One biased qubit and two modes with anisotropic and transverse coupling

With Pauli matrices X, Y, Z and untruncated oscillators a and b, in units of a's quantum,
H = 0.25X + a†a + 1.5b†b + [(X − 0.5iY)a† + h.c.] + 0.5X(b + b†).
Bound the ground energy E from below, by sums of squares and by constraints on the ground state's moments.

Bounds are rounded outwards (lower ones down, upper ones up). Gaps and percentages come from the printed numbers, unless stated otherwise.

H is real. A Ritz state with up to 12 quanta gives E ≤ −1.49712748, which is S ≈ 1.25 below the uncoupled level at −0.250. Dropping the squares A†A with A = X − 0.5iY + a and 1.5A†A with A = (1/3)X + b leaves −17/12 + 0.25X − Z, so E ≥ −2.4475, a gap of 0.76 S.

Any other squares A†A may be dropped too, if what remains acts on the qubit alone. Letting A combine a, a†, b, b† and qubit operators of the same symmetry gives −1.7466, closing 74% of that gap. Further terms in A, the best pair first, with the runners-up in brackets:
Za and Za†: −1.5515, 94% closed (in their place, the pair with Zb would reach about −1.7019 and that with Xa −1.7441).
iYa and iYa†: −1.5188, 98% closed (in their place, the pair with Xa would reach about −1.5203 and that with Xb −1.5469).

Pruned and rounded, such a certificate is H = R + Σ Qᵢⱼvᵢ†vⱼ, with Q positive semidefinite and given by its lower triangle:
v = (X, iY, Z, a, a†, b, iYa, iYa†, Za, Za†),
Q = [0.267; 0.098, 0.837; 0.116, 0.031, 0.158; 0.001, −0.18, 0.037, 0.067; 0.066, 0.195, 0.055, −0.041, 0.072; 0.5, 0, 0, 0, 0, 1.5; 0.029, −0.186, 0.091, 0.098, −0.039, 0, 0.167; 0.063, 0.186, 0.053, −0.039, 0.068, 0, −0.038, 0.066; −0.034, 0.52, −0.076, −0.098, 0.057, 0, −0.094, 0.054, 0.491; 0.091, 0.269, 0.076, −0.057, 0.098, 0, −0.054, 0.094, 0.079, 0.137].
Expanding reproduces H's terms with oscillators, for example:
Xa: 0.001 + 0.066 + 0.52 + 0.269 + 0.091 + 0.053 = 1
iYa: 0.034 + 0.091 + 0.18 + 0.195 = 0.5
Xb: 0.5
a†a: 0.067 + 0.072 + 0.167 + 0.066 + 0.491 + 0.137 = 1
b†b: 1.5
a: −0.186 + 0.186 − 0.076 + 0.076 = 0
Za: −0.029 − 0.063 + 0.037 + 0.055 = 0
a²: −0.041 − 0.038 + 0.079 = 0
Xa²: −0.054 + 0.054 = 0
Xa†a: −2·0.094 + 2·0.094 = 0
What remains is R = −1.537, so E ≥ −1.537. This short version closes 96% of the first gap.

Allowing every A that is linear in the oscillators is the same as minimizing ⟨H⟩ over moments of degree 2 with all ⟨A†A⟩ ≥ 0, and gives −1.5122. An eigenstate also has ⟨[H, O]⟩ = 0, which that optimum violates. Of the most violated cases, these four gain most, with shares from unrounded bounds:
[H, Xa] = −1 − 0.5Z − Xa + Za² − Za†a has the mean 0.14. Imposed alone, it closes 39% of what is left.
[H, Za] = 0.5X − iY − 0.5iYa − Za − Xa² + Xa†a − 2i(Ya² + Ya†a) − i(Yab + Yb†a) has the mean −0.15. Imposed alone, it closes 18% of what is left.
[H, iYa] = −0.5 − Z − iYa − 0.5Za − 2(Za² + Za†a) − Zab − Zb†a has the mean −0.20. Imposed alone, it closes 8.6% of what is left.
[H, Xb] = −0.5 − 1.5Xb + Zab − Za†b has the mean 0.049. Imposed alone, it closes 6.8% of what is left.
A ground state has ⟨O†[H, O]⟩ ≥ 0 as well, since O cannot lower its energy. The cases that limit the fourth moments are
O = a²: ⟨2Xa†²a − iYa†²a + 2a†²a²⟩ ≤ 0.
O = ab: ⟨0.5Xa†b†a + Xa†b†b − 0.5iYa†b†b + 2.5a†b†ab⟩ ≤ 0.
O = b²: ⟨Xb†²b + 3b†²b²⟩ ≤ 0.

In the table O runs over the products whose commutator fits the degree, and ⟨Oᵢ†[H, Oⱼ]⟩ is a positive matrix.
constraints | moments | lower bound | gap/S | time
degree 2: squares | 32 | −1.5122 | 0.012 | 8 ms
and [H, O] | 32 | −1.5002 | 0.0025 | 10 ms
and O†[H, O] | 32 | −1.5002 | 0.0025 | 10 ms
degree 4: squares alone | 145 | −1.5122 | 0.012 | 50 ms
and O†[H, O] for O = a², ab, b² | 145 | −1.4994 | 0.0018 | 40 ms
and [H, O] | 145 | −1.49756 | 3.5e-4 | 50 ms
and O†[H, O] | 145 | −1.49712773 | 2.0e-7 | 0.1 s
Squares of degree 4 alone gain nothing, as their quartic terms cannot cancel. The solver's residuals are bounded with the ground state's ‖aᵏψ‖ ≤ 1.5ᵏ and ‖bᵏψ‖ ≤ (1/3)ᵏ, which follow from taking those powers for O. Maximizing ⟨H⟩ under the last row's constraints gives E ≤ −1.497073 with no trial state.

With ⟨H⟩ held below the Ritz bound, the sixth row encloses these moments of the equal mixture of ground states:
moment | first row's optimum (uncertified) | proved
⟨X⟩ | −0.763 | [−0.90, −0.87]
⟨Xa⟩ | −0.932 | [−0.922, −0.915]
⟨iYa⟩ | −0.175 | [−0.162, −0.158]
⟨Xb⟩ | −0.309 | [−0.305, −0.303]
⟨a²⟩ | 0.844 | [0.835, 0.842]
⟨a†a⟩ | 0.881 | [0.87, 0.89]
⟨b†b⟩ | 0.097 | [0.095, 0.097]